³⁴S in the d5/2–s1/2–d3/2 shell model with a quadrupole force

³⁴S is modelled as eight protons and ten neutrons outside an inert ¹⁶O core, in the finite basis of the orbits 0d5/2, 1s1/2 and 0d3/2 at ε = 0, 0.9 and 5.1 MeV. They interact only through the force −0.2 MeV·(r₁r₂/b²)² P₂(cos θ₁₂) between distinct nucleons, for oscillator orbitals of length b. Bound the ground-state energy E, the lowest of 4,206 levels.

After allowing for any numerical error, bounds are rounded outwards (lower ones down, upper ones up). Gaps come from the printed numbers, and each set of other percentages is rounded to sum to 100%, counting any unlisted rest.

Diagonal elements of the interaction V, in MeV:
d5/2–d5/2, J = 0…5: −0.56, −0.37, −0.06, 0.23, 0.28, −0.20
d5/2–s1/2, J = 2, 3: 0.08, −0.40 (T = 0) and −0.08, 0.40 (T = 1)
d5/2–d3/2, J = 1…4: −0.43, 0.15, 0.22, −0.20 (T = 0) and −0.35, −0.04, 0.40, −0.08 (T = 1)
s1/2–s1/2, J = 0, 1: 0, 0
s1/2–d3/2, J = 1, 2: −0.40, −0.08 (T = 0) and 0.40, 0.08 (T = 1)
d3/2–d3/2, J = 0…3: −0.49, −0.10, 0.29, −0.10
Between J = 0 pairs in d5/2, s1/2, d3/2, V ≈ [−0.56, −0.69, −0.17; −0.69, 0, −0.57; −0.17, −0.57, −0.49].

Average over all determinants of protons (d5/2)⁶ (s1/2)², neutrons (d5/2)⁶ (s1/2)² (d3/2)². Pair counts times means of the unrounded V, isospin 0 then 1, are 21·(−0.080) + 45·0.112 for d5/2–d5/2, 12·(−0.200) + 36·0.200 for d5/2–s1/2, 6·(−0.035) + 18·0.035 for d5/2–d3/2, 2·(−0.200) + 6·0.200 for s1/2–d3/2 and 1·0.163 for d3/2–d3/2, with a mean of 0 for the other 6 pairs. With Σε = 13.8, this centroid gives E ≤ 23.35.

H is the sum over 153 pairs of V + (ε₁ + ε₂)/17, whose lowest eigenvalues, with their (J, T), are at least −1.164 (0, 1), −1.135 (1, 0), −0.854 (3, 0), −0.762 (2, 1), −0.680 (2, 0), −0.581 (1, 0), −0.201 (5, 0) and −0.175 (2, 1). So E ≥ 153·(−1.164) ≥ −178.10. By Yang's bound one pair state holds at most 18·8/(2·24) = 3 pairs, so filling the multiplets gives E ≥ 9·(−1.164) + 9·(−1.135) + 21·(−0.854) + 45·(−0.762) + 15·(−0.680) + 9·(−0.581) + 33·(−0.201) + 12·(−0.175) ≥ −97.08.

Minimizing ⟨H⟩ over two-body density matrices that obey necessary conditions gives a lower bound. Coupled to good angular momentum, the matrix has 63 entries, with ⟨T²⟩ ≥ 2. D, Q and G require ⟨O†O⟩ ≥ 0 for O = aa, a†a† and a†a, and T1 and T2 require ⟨O†O + OO†⟩ ≥ 0 for a†a†a† and a†a†a, in blocks labelled by the rank and isospin of O. Where a row's optimum clearly violates a block not yet imposed, one is named. The last row gives up isospin averaging, to fix exactly Z = 8 valence protons.
conditions | blocks, largest size | E ≥ | gap | violated eigenvalue | time
D | 10, 5 | −178.0503 | 16707% | G(1, 0): −23 | 30 ms
DQ | 20, 5 | 12.9413 | 769% | G(1, 0): −2.0 | 60 ms
DG | 22, 8 | 20.9674 | 99% | Q(2, 0): −0.10 | 0.1 s
DQG | 32, 8 | 21.9361 | 18% | T1(1/2, 1/2): −0.032 | 0.2 s
+T1 | 45, 22 | 22.0268 | 10% | T2(1/2, 1/2): −0.0078 | 0.3 s
+T2 | 60, 66 | 22.0617 | 7.5% | – | 1 s
+sharp Z | 64, 130 | 22.1439 | 0.65% | – | 22 s
From above, Hartree–Fock (0.2 s) gives 22.9899 and diagonalization (4,206 states, 0.8 s) gives 22.1517. So 22.1439 ≤ E ≤ 22.1517 MeV, with the lower bound from the +sharp Z row, whose own certificate isn't printed. Gaps to that upper bound are shares of 1.1983 MeV, the trial state's gain below the centroid.

In the trial state, the DQG certificate's squares make up its gap of 0.2156 MeV (G 63%, D 19%, Q 18%). Of its 12 G blocks, these matter most. Listed, from unrounded values, are the lowest eigenvalue at the DQ optimum, the MeV lost if the block is dropped, its squares' value in the trial state, and the main transitions in its leading square.
block | eigenvalue | loss | value | transitions
(1, 0) | −2.00 | 1.2 | 0.02 | 70% d5/2→d5/2, 26% d3/2→d3/2
(2, 0) | −1.68 | 0.43 | 0.05 | 73% d3/2→d5/2, 16% d3/2→s1/2
(1, 1) | −0.33 | 0.099 | 0.06 | 75% d3/2→d5/2, 12% d3/2→s1/2, 7% s1/2→s1/2
(2, 1) | −0.28 | 0.0065 | 0.01 | 42% s1/2→d5/2, 35% d3/2→d5/2, 22% d3/2→s1/2

The orbits' occupations (uncertified), and the number of pairs in the fullest J = 0 isotriplet, with I the total spin:
optimum | d5/2 | s1/2 | d3/2 | pairs | ⟨I²⟩
DQ | 11.43 | 2.57 | 4.00 | 15.51 | −84.3
DQG | 11.91 | 3.80 | 2.29 | 3.03 | 0.01
+T1 | 11.93 | 3.86 | 2.21 | 3.02 | 0.02
+T2 | 11.94 | 3.87 | 2.19 | 2.99 | 0.03
Hartree–Fock | 11.99 | 3.97 | 2.04 | 3.00 | 3.2
diagonalization | 11.96 | 3.88 | 2.16 | 2.99 | 0

Neighbouring nuclei, with the same H, have these two lower bounds and upper bound:
nucleus | DQG | +T2, proton number fixed exactly | E ≤
³²S | 11.16 | 11.29 | 11.30
³³S | 16.28 | 16.91 | 17.01
³⁴S | 21.93 | 22.14 | 22.16
³⁵S | 28.29 | 29.13 | 29.15
Removing a neutron from ³⁴S changes E by −5.25 to −5.13 MeV. E(³³S) + E(³⁵S) − 2E(³⁴S) is between 1.72 and 1.88, so ³⁴S lies below its neighbours' mean.